Density-matrix bounds for H₂POH⁺ as it twists about P–O, (5e, 5o)

The model geometry is C1, with these bond lengths in Å: P–O 1.57; O–H1 0.97; P–H2 1.40; P–H3 1.41. Angles: H2–P–O 104°, H3–P–O 113°, H1–O–P 124°. Dihedrals: H2–P–O–H1 −171°, H3–P–O–H1 −51°. From there the two halves turn rigidly about P–O, until the dihedral H1–O–P–H2 is θ = 0°, 30°, 60°, 90°, 120°, 150° and 180°. At each point H is the Coulomb Hamiltonian of 5 electrons in the 5 natural orbitals of a doublet CASSCF/cc-pVDZ solution, with 10 inner orbitals kept full. This finite model is defined by its integrals in double precision, and its lower bounds say nothing about the continuum.

Orbitals at 180° (main atomic weights):
1: σ(P–O, P–H3); O 2p 36%, P 3s 22%, P 3p 19%
2: σ(P–O, P–H3); P 3p 32%, O 2p 31%, H3 1s 30%
3: π*(P–O); P 3p 68%, P 3s 14%
4: σ*(P–O, P–H3); H3 1s 34%, P 3p 29%, P 3s 17%
5: σ*(P–O, P–H3); P 3p 48%, H3 1s 15%, non-valence 22%

E(θ) is H's lowest doublet eigenvalue, in millihartree (mEh) from −417.038 hartree. The correlation energy will mean its depth below Φ, the high-spin determinant of these orbitals with most weight in that state. How do the lower bounds hold up along this path, and what do they prove about its shape?

Energy bounds are rounded outwards (lower ones down, upper ones up). The gaps and percentages that follow come from the printed numbers, and are rounded up where marked ≤.

⟨H⟩ is linear in the one- and two-electron density matrices (the moments), so its minimum under conditions that every state obeys is a lower bound, here certified in interval arithmetic. The minimizing moments are called the optimum. With annihilators a, occupations n = a†a and their total N, ⟨B†B⟩ ≥ 0 for any linear combination B of monomials aa (D), a†a† (Q) or a†a (G). For aaa (T1) or a†aa (T2), the three-electron terms cancel in ⟨B†B + BB†⟩ ≥ 0. With S_z = S = 1/2, the sum rules are ⟨X(N↑ − 3)⟩ = ⟨X(N↓ − 2)⟩ = ⟨XS₊⟩ = 0 for X = 1 or a†a.

Full CI gives the trial state Ψ, which is numerically exact, so the gaps below are the lower bounds' own slack.
θ | natural occupations | weight of Φ | correlation energy | E ≤
0° | 1.98 1.98 1.00 0.02 0.01 | 0.98 | 32.2 | −26.646
30° | 1.98 1.98 1.00 0.02 0.02 | 0.98 | 32.7 | −28.490
60° | 1.98 1.98 1.00 0.02 0.02 | 0.98 | 33.3 | −29.337
90° | 1.98 1.98 1.00 0.02 0.02 | 0.98 | 33.6 | −29.110
120° | 1.98 1.98 1.00 0.02 0.02 | 0.98 | 33.5 | −29.639
150° | 1.98 1.98 1.00 0.02 0.02 | 0.98 | 33.3 | −31.648
180° | 1.98 1.98 1.00 0.02 0.02 | 0.98 | 33.2 | −33.108

Lower bounds, with each gap as a share of the correlation energy:
θ | DQ | DQG | DQG+T1 | DQG+T1+T2
0° | −39.20 (39%) | −26.974 (1.0%) | −26.655 (0.028%) | −26.647 (≤ 0.0032%)
30° | −40.60 (37%) | −28.789 (0.91%) | −28.499 (0.028%) | −28.491 (≤ 0.0031%)
60° | −42.06 (38%) | −29.777 (1.3%) | −29.350 (0.039%) | −29.338 (≤ 0.0031%)
90° | −42.39 (40%) | −29.634 (1.6%) | −29.125 (0.045%) | −29.111 (≤ 0.0030%)
120° | −43.14 (40%) | −30.165 (1.6%) | −29.654 (0.045%) | −29.640 (≤ 0.0030%)
150° | −45.11 (40%) | −32.143 (1.5%) | −31.664 (0.048%) | −31.649 (≤ 0.0031%)
180° | −46.51 (40%) | −33.609 (1.5%) | −33.124 (0.048%) | −33.109 (≤ 0.0031%)
mean seconds | 0.07 | 0.1 | 0.2 | 1.3

Next is the DQG optimum, uncertified. An eigenvalue is the least value of a condition's mean square over B with coefficients of norm 1 (– if above −10⁻⁵).
θ | DQG gap | largest difference from Ψ's occupations | T1 eigenvalue | T2 eigenvalue | gap closed by T1
0° | 0.328 | 0.0004 | −0.00056 | −0.00091 | 97%
30° | 0.299 | 0.0003 | −0.00070 | −0.0011 | 97%
60° | 0.440 | 0.0004 | −0.00082 | −0.0012 | 97%
90° | 0.524 | 0.0005 | −0.00094 | −0.0013 | 97%
120° | 0.526 | 0.0005 | −0.00093 | −0.0014 | 97%
150° | 0.495 | 0.0005 | −0.00083 | −0.0013 | 97%
180° | 0.501 | 0.0005 | −0.00079 | −0.0012 | 97%

At 0°, Ψ has the leading weights |22100⟩ 0.982, |20120⟩ 0.0039, |11111⟩ 0.0034 (digits are occupations of that point's natural orbitals, in order). The DQG optimum violates T2, for example on orbitals 1 [σ(P–O)], 2 [σ(P–H3)], 4 [σ*(P–H3)] and 5 [σ*(P–O, P–H3)]. Take B₁ = a†₁↓a₄↑a₂↑, B₂ = a†₂↓a₅↑a₂↑ and B₃ = a†₁↓a₅↑a₁↑ (braces are anticommutators).
rounded mean of | Ψ | DQG
{B₁†, B₁} = (1−n₁↓)n₂↑n₄↑ + n₁↓(1−n₂↑)(1−n₄↑) = n₁↓ − n₁↓n₂↑ − n₁↓n₄↑ + n₂↑n₄↑ | 0.00443 | 0.00484
{B₂†, B₂} = n₂↑(1−n₂↓)n₅↑ + (1−n₂↑)n₂↓(1−n₅↑) | 0.00241 | 0.00225
{B₃†, B₃} = n₁↑(1−n₁↓)n₅↑ + (1−n₁↑)n₁↓(1−n₅↑) | 0.00252 | 0.00216
{B₁†, B₂} = −[n₂↑ + (1−n₂↑)]a†₂↓a†₄↑a₅↑a₁↓ = −a†₂↓a†₄↑a₅↑a₁↓ | −0.00318 | −0.00335
{B₁†, B₃} = [(1−n₁↓) + n₁↓]a†₂↑a†₄↑a₅↑a₁↑ = a†₂↑a†₄↑a₅↑a₁↑ | 0.00319 | 0.00319
{B₂†, B₃} = [n₅↑ + (1−n₅↑)]a†₁↓a†₂↑a₂↓a₁↑ = a†₁↓a†₂↑a₂↓a₁↑ | −0.00230 | −0.00192
For B = 2B₁ + 2B₂ − B₃, the last column gives ⟨B†B + BB†⟩ = 4×0.00484 + 4×0.00225 + 0.00216 − 8×0.00335 − 4×0.00319 + 4×0.00192 = −0.00136, against 0.00088 in Ψ. Alone, this 3×3 block, the better of two tried, gives E ≥ −26.962, closing 3.7% of the gap.

At 120°, where the DQG gap is largest in mEh, Ψ has the leading weights |22100⟩ 0.980, |11111⟩ 0.0054, |20120⟩ 0.0035. The DQG optimum violates T2, for example on orbitals 1, 2 [σ(P–O, P–H3)] and 4, 5 [σ*(P–O, P–H3)]. Take B₁ = a†₄↓a₅↑a₁↓ and B₂ = a†₄↓a₄↑a₂↓.
rounded mean of | Ψ | DQG
{B₁†, B₁} = n₁↓(1−n₄↓)n₅↑ + (1−n₁↓)n₄↓(1−n₅↑) = n₄↓ − n₁↓n₄↓ + n₁↓n₅↑ − n₄↓n₅↑ | 0.00530 | 0.00542
{B₂†, B₂} = n₂↓n₄↑(1−n₄↓) + (1−n₂↓)(1−n₄↑)n₄↓ | 0.00361 | 0.00298
{B₁†, B₂} = [(1−n₄↓) + n₄↓]a†₁↓a†₅↑a₄↑a₂↓ = a†₁↓a†₅↑a₄↑a₂↓ | −0.00421 | −0.00420
In the last column the cross term's size exceeds the Cauchy–Schwarz limit √(0.00542×0.00298) = 0.00402. For B = 2B₁ + 3B₂, ⟨B†B + BB†⟩ = 4×0.00542 + 9×0.00298 − 12×0.00420 = −0.00190, against 0.00317 in Ψ. Alone, this 2×2 block gives E ≥ −30.160, closing 1.0% of the gap.

That optimum also violates T1, for example on orbitals 2 [σ(P–O, P–H3)], 3 [on P] and 4, 5 [σ*(P–O, P–H3)]. Take B₁ = a₅↓a₃↓a₂↑ and B₂ = a₅↓a₄↓a₂↑.
rounded mean of | Ψ | DQG
{B₁†, B₁} = n₂↑n₃↓n₅↓ + (1−n₂↑)(1−n₃↓)(1−n₅↓) = 1 − n₂↑ − n₃↓ − n₅↓ + n₂↑n₃↓ + n₂↑n₅↓ + n₃↓n₅↓ | 0.00538 | 0.00425
{B₂†, B₂} = n₂↑n₄↓n₅↓ + (1−n₂↑)(1−n₄↓)(1−n₅↓) | 0.00178 | 0.00185
{B₁†, B₂} = [n₂↑n₅↓ − (1−n₂↑)(1−n₅↓)]a†₃↓a₄↓ = −(1 − n₂↑ − n₅↓)a†₃↓a₄↓ | −0.00279 | −0.00305
In the last column the cross term's size exceeds the Cauchy–Schwarz limit √(0.00425×0.00185) = 0.00280. For B = 2B₁ + 3B₂, ⟨B†B + BB†⟩ = 4×0.00425 + 9×0.00185 − 12×0.00305 = −0.00295, against 0.00406 in Ψ. Alone, this 2×2 block gives E ≥ −30.162, closing 0.6% of the gap.

At 180°, Ψ has the leading weights |22100⟩ 0.981, |11111⟩ 0.0054, |20120⟩ 0.0034. The DQG optimum violates T1, for example on orbitals 2 [σ(P–O, P–H3)], 3 [π*(P–O)] and 4, 5 [σ*(P–O, P–H3)]. Take B₁ = a₅↓a₃↓a₂↑ and B₂ = a₅↓a₄↓a₂↑.
rounded mean of | Ψ | DQG
{B₁†, B₁} = n₂↑n₃↓n₅↓ + (1−n₂↑)(1−n₃↓)(1−n₅↓) = 1 − n₂↑ − n₃↓ − n₅↓ + n₂↑n₃↓ + n₂↑n₅↓ + n₃↓n₅↓ | 0.00524 | 0.00402
{B₂†, B₂} = n₂↑n₄↓n₅↓ + (1−n₂↑)(1−n₄↓)(1−n₅↓) | 0.00184 | 0.00194
{B₁†, B₂} = [n₂↑n₅↓ − (1−n₂↑)(1−n₅↓)]a†₃↓a₄↓ = −(1 − n₂↑ − n₅↓)a†₃↓a₄↓ | −0.00290 | −0.00312
In the last column the cross term's size exceeds the Cauchy–Schwarz limit √(0.00402×0.00194) = 0.00279. For B = 2B₁ + 3B₂, ⟨B†B + BB†⟩ = 4×0.00402 + 9×0.00194 − 12×0.00312 = −0.00390, against 0.00272 in Ψ. Alone, this 2×2 block gives E ≥ −33.604, closing 1.0% of the gap.

That optimum also violates T2, for example on orbitals 1, 2 [σ(P–O, P–H3)]. For B = a†₂↑a₂↓a₁↓, {B†, B} = n₁↓(1−n₂↑)n₂↓ + (1−n₁↓)n₂↑(1−n₂↓) = n₂↑ − n₁↓n₂↑ + n₁↓n₂↓ − n₂↑n₂↓ has the mean 0.00011 in Ψ, but −0.00013 in that optimum. Alone, this inequality gains next to nothing.

One point's lower bound and another's upper bound enclose E(0°) − E(180°), which the trial energies put at 6.462.
conditions | at least | at most | width over that
DQG | −26.974 − (−33.108) = 6.134 | −26.646 − (−33.609) = 6.963 | 13%
DQG+T1 | −26.655 − (−33.108) = 6.453 | −26.646 − (−33.124) = 6.478 | 0.39%
DQG+T1+T2 | −26.647 − (−33.108) = 6.461 | −26.646 − (−33.109) = 6.463 | 0.031%
DQG proves that 180° is the lowest of these points in this orbital space, whereas DQ cannot rule out 0°, 30°, 60°, 90°, 120° or 150°.